Two electrons in a double well, in one dimension

Two electrons (ħ = m = 1) move in the continuum on the whole line, in the potential v(x) = −4/cosh²(x + 1) − 3.5/cosh²(x − 1). They have the softened Coulomb repulsion w(r) = 2/√(r² + 0.0625). E is the lowest singlet, and E′ the lowest triplet.

Bounds, including those on v and orbital energies, are rounded outwards (lower ones down, upper ones up). Gaps come from the printed numbers.

Cutting the line at ±6 with Neumann conditions can only lower E, and v ≥ −0.001 outside. With one or two electrons out there, their repulsion dropped and the rest bounded as below, the energy is at least −3.380 − 0.001 = −3.381 or −2 × 0.001 = −0.002. So a lower bound for |x| < 6 holds on the whole line, up to −3.381.

Inside the cuts, orbitals 1 to 3 have energies of at least −3.380, −2.658, −1.356. Dropping w gives E ≥ −2 × 3.380 = −6.760.

A preliminary trial state gives E ≤ −4.88. Bazley's inequality w ≥ P[P(w + c)⁻¹P]⁻¹P − c holds for any projection P and shift c > 0. If P keeps the orbital products with energy under the cutoff −4.88 + c, all others stay at or above −4.88, and a finite matrix gives the bound. For the orbitals (1,1) alone, ⟨w⟩ ≈ 3.271 would become 1/0.3306 − 0.7 ≈ 2.325 at c = 0.7. The cutoff −4.18 keeps (1,1), (1,2), (1,3) and (2,2), where 1/(w + 0.7) ≈ [[0.331, −0.055, −0.078, −0.107], [−0.055, 0.316, 0.065, 0.066], [−0.078, 0.065, 0.405, 0.107], [−0.107, 0.066, 0.107, 0.405]]. From unrounded entries and orbital energies, H becomes [[−4.042, 0.355, 0.403, 0.737], [0.355, −3.355, −0.379, −0.360], [0.403, −0.379, −2.681, −0.562], [0.737, −0.360, −0.562, −3.144]], which gives −4.887. The best trial state's main configurations in the first eight orbitals have these uncertified weights.
orbitals | energy | in that matrix's lowest state | in the best trial state
(1,1) | −2 × 3.380 = −6.760 | 0.5309 | 0.5141
(2,2) | −2 × 2.658 = −5.316 | 0.2361 | 0.2437
(1,2) | −3.380 − 2.658 = −6.038 | 0.1311 | 0.1331
(1,3) | −3.380 − 1.356 = −4.736 | 0.1019 | 0.1066
(2,3) | −2.658 − 1.356 = −4.014 | left out | 0.0016
(3,3) | −2 × 1.356 = −2.712 | left out | 0.0004
all others | – | under 0.0005 | 0.0005

Rayleigh–Ritz with walls at ±6 gives upper bounds, and gaps are relative to w's effect, 1.88.
c | cutoff | Neumann states | lower | upper | gap | time
0.7 | −4.18 | 4 | −4.887 | −4.869 | 0.96% | 20 ms
2 | −2.88 | 10 | −4.8842 | −4.8776 | 0.35% | 20 ms
5 | 0.12 | 35 | −4.8827 | −4.8805 | 0.12% | 30 ms
10 | 5.12 | 100 | −4.88206 | −4.88129 | 0.041% | 40 ms
30 | 25.12 | 342 | −4.881779 | −4.881695 | 0.0045% | 0.11 s
So −4.881779 ≤ E ≤ −4.881695. Removing one electron leaves one electron in [−3.37954, −3.37953], costing 1.502155 to 1.502249.

The same method encloses the other state.
state | bound without w (inside the cuts) | main orbitals and weight | lower | upper | minus E
lowest triplet | −6.038 | (1,2), 95% | −4.832020 | −4.831962 | [0.049675, 0.049817]

Other repulsions give:
w | E | E′ − E
0.2/√(r² + 0.0625) | [−6.45177, −6.45172] | [0.54733, 0.54740]
0.5/√(r² + 0.0625) | [−6.06448, −6.06432] | [0.35329, 0.35347]
1/√(r² + 0.0625) | [−5.57584, −5.57564] | [0.17236, 0.17261]
3/√(r² + 0.0625) | [−4.32329, −4.32325] | [0.01734, 0.01744]